Ising model on the hexagonal lattice of chains, with J₁, J₂, J₄, J₅, J₆ and h

The infinite hexagonal lattice of chains consists of the integer points (x, y, z), with metric R² = 3x² + 3xy + 3y² + 2z². Each site has a spin σ = ±1, and H = Σ J σᵢσⱼ − Σ h σᵢ, counting each pair once, with couplings labelled by symmetry class.

class | R² | example | pairs per site
1 | 2 | (0,0,0) to (0,0,1) | 1
2 | 3 | (0,0,0) to (1,0,0) | 3
4 | 8 | (0,0,0) to (0,0,2) | 1
5 | 9 | (0,0,0) to (1,1,0) | 3
6 | 11 | (0,0,0) to (1,0,2), Δz = ±2 | 6

Bound the ground-state energy per site, E₀, for (J₁, J₂, J₄, J₅, J₆, h) = (4, 2, 1, −1, 1, 18), (−4, 1, 1, 1, 1, 23), (3, 2, −1, 2, −1, 18), (−20, 7, 18, −4, 3, 69), (3, 2, 1, −3, 3, 53) and (20, 20, −10, 9, −17, 67).

With spatial averages M = ⟨σ⟩ and C = ⟨σᵢσⱼ⟩, the energy per site is E = J₁C₁ + 3J₂C₂ + J₄C₄ + 3J₅C₅ + 6J₆C₆ − hM. An inequality that holds in every state of a small cluster can be averaged over all the cluster's symmetry images. That makes it a linear constraint on these moments in any configuration, periodic or not. Below, a, b, c, … are the values on a cluster's sites, in order, and brackets give the classes of their pairs. Each step adds a constraint that the last optimum violates, and minimizes E again. The steps were picked from a wider search, with the final certificate known.

For (4, 2, 1, −1, 1, 18), E = −18M + 4C₁ + 6C₂ + C₄ − 3C₅ + 6C₆. Term by term, E ≥ −38 at the moments (M, C₁, C₂, C₄, C₅, C₆) = (1, −1, −1, −1, 1, −1).
On the pair a (0,0,0), b (1,0,2) [in class 6], L₁ = ⟨(1−a)(1−b)⟩ = 1 − 2M + C₆ ≥ 0. It was −2 at the last optimum; now linear programming gives E ≥ −26 at (1, −1, −1, −1, 1, 1).
On (0,0,0), (0,0,1) [in class 1], L₂ = ⟨(1−a)(1−b)⟩ = 1 − 2M + C₁ ≥ 0. It was −2; now E ≥ −20 at (0, −1, −1, −1, 1, −1).
On the triangle a (0,0,0), b (0,1,0), c (1,0,2) [ab in class 2; ac, bc in 6], ⟨(a+b+c)²⟩ = 3 + 2C₂ + 4C₆ ≥ 1, as the sum is odd, so L₃ = 1 + C₂ + 2C₆ ≥ 0. It was −2; now E ≥ −19 at (1/2, 0, −1, −1, 1, 0).
On (0,0,0), (1,0,0) [in class 2], L₄ = ⟨(1−a)(1−b)⟩ = 1 − 2M + C₂ ≥ 0. It was −1; now E ≥ −46/3 at (1/3, −1/3, −1/3, −1, 1, −1/3).
On (0,0,0), (0,0,2) [in class 4], L₅ = ⟨(1−a)(1−b)⟩ = 1 − 2M + C₄ ≥ 0. It was −2/3; now E ≥ −44/3 at (1/3, −1/3, −1/3, −1/3, 1, −1/3).
On the tetrahedron a (0,0,0), b (0,1,0), c (0,0,2), d (1,0,2) [ab, cd in 2; ac in 4; ad, bc, bd in 6], ⟨(a+b+c+d−1)²⟩ = 5 − 8M + 4C₂ + 2C₄ + 6C₆ ≥ 1, so L₆ = 2 − 4M + 2C₂ + C₄ + 3C₆ ≥ 0. It was −4/3; now E ≥ −40/3 at (1/3, −1/3, −1/3, 1, 1, −1/3).
The certificate is E + 40/3 = 4L₂ + L₃ + (7/3)L₄ + (4/3)L₆ + (1/3)(1 − C₄) + 3(1 − C₅), in which no term is negative. From above, a search of periodic cells suggests σ = −1 only where 2x − 2y + 3z ≡ 0, 1 mod 6 (6-site cell). Per cell 4 of 6, 12 of 18, 0 of 6, 0 of 18 and 24 of 36 pairs are antiparallel, which matches the optimum, so E₀ = −40/3.
Relative to the ordering energy (a uniformly random configuration’s energy minus this one’s), 40/3, the gap went 185%, 95%, 50%, 43%, 15%, 10%, 0, and dropping one constraint reopens it to 20% (L₂), 5.0% (L₃), 20% (L₄) or 10% (L₆). For general couplings the multipliers are J₁ on L₂, (2J₁ + 6J₂ − h)/2 on L₃, (2J₁ + 24J₂ − 24J₆ − h)/6 on L₄, (6J₆ + h − 2J₁ − 6J₂)/3 on L₆, (6J₆ + h − 2J₁ − 6J₂ − 3J₄)/3 on (1 − C₄) and −3J₅ on (1 − C₅). Varying J₄ alone, the proof holds for J₄ ≤ 4/3.

For (−4, 1, 1, 1, 1, 23), E = −23M − 4C₁ + 3C₂ + C₄ + 3C₅ + 6C₆. With L₁ to L₆, E ≥ −20 at (1, 1, 1, 1, −1, 1).
On (0,0,0), (1,1,0) [in class 5], L₇ = ⟨(1−a)(1−b)⟩ = 1 − 2M + C₅ ≥ 0. It was −2; now E ≥ −31/2 at (1/2, 1, 0, 0, 0, 0).
On (0,0,0), (0,0,1), (0,0,2) [ab, bc in 1; ac in 4], (a−b+c)² ≥ 1 gives L₈ = 1 − 2C₁ + C₄ ≥ 0. It was −1; now E ≥ −44/3 at (1/3, 1, −1/3, 1, −1/3, −1/3).
On the tetrahedron a (0,0,0), b (1,1,0), c (1,0,2), d (0,1,2) [cd in 2; ab in 5; ac, ad, bc, bd in 6], ⟨(a+b+c+d−1)²⟩ = 5 − 8M + 2C₂ + 2C₅ + 8C₆ ≥ 1, so L₉ = 2 − 4M + C₂ + C₅ + 4C₆ ≥ 0. It was −4/3; now E ≥ −29/2 at (1/2, 1, 0, 1, 0, 0).
The certificate is E + 29/2 = (11/2)L₁ + (23/8)L₄ + (23/8)L₇ + L₈ + (1/8)L₉ + 2(1 − C₁). Take σ = −1 only at (0,0,0), with periods (0,0,1), (2,0,0), (0,2,0) (4-site cell). Per cell 0 of 4, 6 of 12, 0 of 4, 6 of 12 and 12 of 24 pairs are antiparallel, which matches the optimum, so E₀ = −29/2.
Relative to the ordering energy, 29/2, the gap went 38%, 6.9%, 1.1%, 0, and dropping one constraint reopens it to 38% (L₁), 38% (L₄), 38% (L₇), 6.9% (L₈) or 1.1% (L₉). The simpler choice of σ = +1 everywhere has moments (1, 1, 1, 1, 1, 1), so the certificate's nonzero term is L₉ = 4, and it lies (1/8)·4 = 1/2 above the lower bound.

For (3, 2, −1, 2, −1, 18), E = −18M + 3C₁ + 6C₂ − C₄ + 6C₅ − 6C₆. With L₁ to L₉, E ≥ −22 at (0, −1, −1, 1, −1, 1).
On the sites of L₃, (a+b−c)² ≥ 1 gives L₁₀ = 1 + C₂ − 2C₆ ≥ 0. It was −2; now E ≥ −16 at (0, −1, −1, 1, −1, 0).
On (0,0,0), (1,0,0), (0,1,0) [all pairs in class 2], (a+b+c)² ≥ 1 gives L₁₁ = 1 + 3C₂ ≥ 0. It was −2; now E ≥ −14 at (1/3, −1/3, −1/3, 1, −1/3, 1/3).
On (0,0,0), (1,0,0), (0,0,2) [ab in 2; ac in 4; bc in 6], (a+b−c)² ≥ 1 gives L₁₂ = 1 + C₂ − C₄ − C₆ ≥ 0. It was −2/3; now E ≥ −40/3 at (1/3, −1/3, −1/3, 1/3, −1/3, 1/3).
On the tetrahedron a (1,−1,0), b (−1,0,0), c (0,1,0), d (0,0,2) [ab, ac, bc in 5; ad, bd, cd in 6], ⟨(a+b+c−d−1)²⟩ = 5 − 4M + 6C₅ − 6C₆ ≥ 1, so L₁₃ = 2 − 2M + 3C₅ − 3C₆ ≥ 0. It was −2/3; now E ≥ −110/9 at (1/3, −1/3, −1/3, 5/9, −1/3, 1/9).
On the centred triangle a (1,−1,0), b (−1,0,0), c (0,0,0), d (0,1,0) [ac, bc, cd in 2; ab, ad, bd in 5], ⟨(a+b+c+d−1)²⟩ = 5 − 8M + 6C₂ + 6C₅ ≥ 1, so L₁₄ = 2 − 4M + 3C₂ + 3C₅ ≥ 0. It was −4/3; now E ≥ −82/7 at (3/7, −1/7, −1/7, 3/7, 1/21, 3/7).
On a (0,0,0), b (1,0,0), c (0,1,0), d (1,1,0), e (1,0,2) [ab, ac, bc, bd, cd in 2; be in 4; ad in 5; ae, ce, de in 6], ⟨(a+b+c+d−e−2)²⟩ = 9 − 12M + 10C₂ − 2C₄ + 2C₅ − 6C₆ ≥ 1, so L₁₅ = 4 − 6M + 5C₂ − C₄ + C₅ − 3C₆ ≥ 0. It was −20/21; now E ≥ −11 at (1/2, 0, 0, 0, 0, 1/3).
The certificate is E + 11 = 3L₂ + (1/4)L₄ + (5/4)L₇ + L₁₃ + (1/4)L₁₄ + L₁₅. Take σ = −1 only at (0,0,0), (0,1,1), with periods (1,0,2), (−1,0,2), (0,2,0) (8-site cell). Per cell 4 of 8, 12 of 24, 4 of 8, 12 of 24 and 16 of 48 pairs are antiparallel, which matches the optimum, so E₀ = −11.
Relative to the ordering energy, 11, the gap went 100%, 45%, 27%, 21%, 11%, 6.5%, 0, and dropping one constraint reopens it to 45% (L₂), 3.0% (L₇), 11% (L₁₃), 3.0% (L₁₄) or 6.5% (L₁₅). Dropping just L₄ costs nothing. As C₁ = L₂ − (3/4)L₄ − (3/4)L₇ + (1/4)L₁₄, any configuration within ε of E₀ has −3ε ≤ C₁ ≤ ε.

For (−20, 7, 18, −4, 3, 69), E = −69M − 20C₁ + 21C₂ + 18C₄ − 12C₅ + 18C₆. With L₁ to L₁₅, E ≥ −113/2 at (1/2, 1/2, 0, 0, 1, 0).
On a (0,0,0), b (1,0,0), c (0,1,0), d (0,0,2), e (1,0,2) [ab, ac, bc, de in 2; ad, be in 4; ae, bd, cd, ce in 6], ⟨(a+b+c+d+e−2)²⟩ = 9 − 20M + 8C₂ + 4C₄ + 8C₆ ≥ 1, so L₁₆ = 2 − 5M + 2C₂ + C₄ + 2C₆ ≥ 0. It was −1/2; now E ≥ −54 at (3/5, 3/5, 1/5, 1/5, 1, 1/5).
On a (0,0,0), b (1,0,0), c (0,1,0), d (0,0,2), e (1,0,2), f (0,1,2) [ab, ac, bc, de, df, ef in 2; ad, be, cf in 4; ae, af, bd, bf, cd, ce in 6], ⟨(a+b+c+d+e+f−3)²⟩ = 15 − 36M + 12C₂ + 6C₄ + 12C₆ ≥ 1, so L₁₇ = 7 − 18M + 6C₂ + 3C₄ + 6C₆ ≥ 0. It was −4/5; now E ≥ −157/3 at (2/3, 2/3, 1/3, 1/3, 1, 1/3).
The certificate is E + 157/3 = (11/2)L₁ + (17/2)L₄ + (7/4)L₅ + 10L₈ + (25/12)L₁₇ + 12(1 − C₅). Take σ = −1 only where 4x − 4y + 3z ≡ 0, 3 mod 12 (12-site cell). Per cell 2 of 12, 12 of 36, 4 of 12, 0 of 36 and 24 of 72 pairs are antiparallel, which matches the optimum, so E₀ = −157/3.
Relative to the ordering energy, 157/3, the gap went 8.0%, 3.2%, 0, and dropping one constraint reopens it to 7.0% (L₁), 3.1% (L₄), 1.5% (L₅), 18% (L₈) or 3.2% (L₁₇). For general couplings the multipliers are (h − J₁ − 6J₂ − 2J₄)/2 on L₁, (h − J₁ − 2J₄ − 12J₆)/2 on L₄, (J₁ − 6J₂ + 2J₄ − 12J₆ + h)/4 on L₅, −J₁/2 on L₈, (J₁ + 6J₂ + 2J₄ + 12J₆ − h)/12 on L₁₇ and −3J₅ on (1 − C₅). Varying h alone, the proof holds for 62 ≤ h ≤ 94. Below 62 the structure is beaten by σ = −1 only where x − y ≡ 0 mod 3 (3-site cell), with moments (1/3, 1, −1/3, 1, 1, −1/3). Above 94 it is beaten by σ = +1 everywhere, with moments (1, 1, 1, 1, 1, 1).

For (3, 2, 1, −3, 3, 53), E = −53M + 3C₁ + 6C₂ + C₄ − 9C₅ + 18C₆. With L₁ to L₁₇, E ≥ −35 at (2/3, 1/3, 1/3, 1/3, 1, 1/3).
The certificate is E + 35 = (33/2)L₁ + 3L₂ + (9/2)L₄ + (1/4)L₅ + (1/4)L₁₇ + 9(1 − C₅). Take σ = −1 only where 4x − 4y + 3z ≡ 0, 1 mod 12 (12-site cell). Per cell 4 of 12, 12 of 36, 4 of 12, 0 of 36 and 24 of 72 pairs are antiparallel, which matches the optimum, so E₀ = −35.
Relative to the ordering energy, 35, dropping one constraint reopens the gap to 35% (L₁), 14% (L₂), 2.4% (L₄), 0.32% (L₅) or 0.57% (L₁₇). The simpler choice of σ = −1 only where 2x − 2y + 3z ≡ 0, 1 mod 6 (6-site cell) has moments (1/3, −1/3, −1/3, 1, 1, −1/3), so the certificate's nonzero term is L₅ = 4/3, and it lies (1/4)·(4/3) = 1/3 above the lower bound.

For (20, 20, −10, 9, −17, 67), E = −67M + 20C₁ + 60C₂ − 10C₄ + 27C₅ − 102C₆. With L₁ to L₁₇, E ≥ −4414/51 at (3/17, −11/17, −13/51, 19/51, −3/17, 19/51).
On the tetrahedron a (0,0,0), b (0,1,0), c (1,1,0), d (1,0,2) [ab, bc in 2; ac in 5; ad, bd, cd in 6], ⟨(a+b+c−d−1)²⟩ = 5 − 4M + 4C₂ + 2C₅ − 6C₆ ≥ 1, so L₁₈ = 2 − 2M + 2C₂ + C₅ − 3C₆ ≥ 0. It was −8/51; now E ≥ −259/3 at (0, −1, −1/3, 1/3, −1/3, 1/3).
On a (0,0,0), b (1,0,0), c (1,1,0), d (1,0,2), e (0,1,2) [ab, bc, de in 2; bd in 4; ac in 5; ad, ae, be, cd, ce in 6], ⟨(a+b+c−d−e)²⟩ = 5 + 6C₂ − 2C₄ + 2C₅ − 10C₆ ≥ 1, so L₁₉ = 2 + 3C₂ − C₄ + C₅ − 5C₆ ≥ 0. It was −4/3; now E ≥ −73 at (0, −1, −1/3, −1, −1/3, 1/3).
On a (0,0,0), b (1,0,0), c (1,−1,1), d (0,0,1), e (0,1,1), f (0,0,2), g (1,0,2) [ad, df in 1; ab, cd, de, fg in 2; ac, ae, bc, bd, be, cf, cg, dg, ef, eg in a further class 3, with R² = 5; af, bg in 4; ce in 5; ag, bf in 6], ⟨(3a−2b+c+d+e+3f−2g−2)²⟩ = 33 − 20M + 12C₁ − 20C₂ + 26C₄ + 2C₅ − 24C₆ ≥ 1, so L₂₀ = 16 − 10M + 6C₁ − 10C₂ + 13C₄ + C₅ − 12C₆ ≥ 0. It was −4; now E ≥ −145/2 at (1/2, 0, 1/3, 0, 1/3, 2/3).
The certificate is E + 145/2 = (77/4)L₂ + (3/4)L₅ + (13/16)L₁₃ + (193/16)L₁₈ + (99/8)L₁₉ + (1/8)L₂₀. Take σ = −1 only where 2y + z ≡ 0 mod 4 (4-site cell). Per cell 2 of 4, 4 of 12, 2 of 4, 4 of 12 and 4 of 24 pairs are antiparallel, which matches the optimum, so E₀ = −145/2.
Relative to the ordering energy, 145/2, the gap went 19%, 19%, 0.69%, 0, and dropping one constraint reopens it to 39% (L₂), 1.2% (L₁₃), 1.8% (L₁₈), 19% (L₁₉) or 0.69% (L₂₀). Dropping just L₅ costs nothing. The simpler choice of σ = +1 everywhere has moments (1, 1, 1, 1, 1, 1), so the certificate's nonzero term is L₂₀ = 4, and it lies (1/8)·4 = 1/2 above the lower bound.

The searches whose results were kept took 1 s.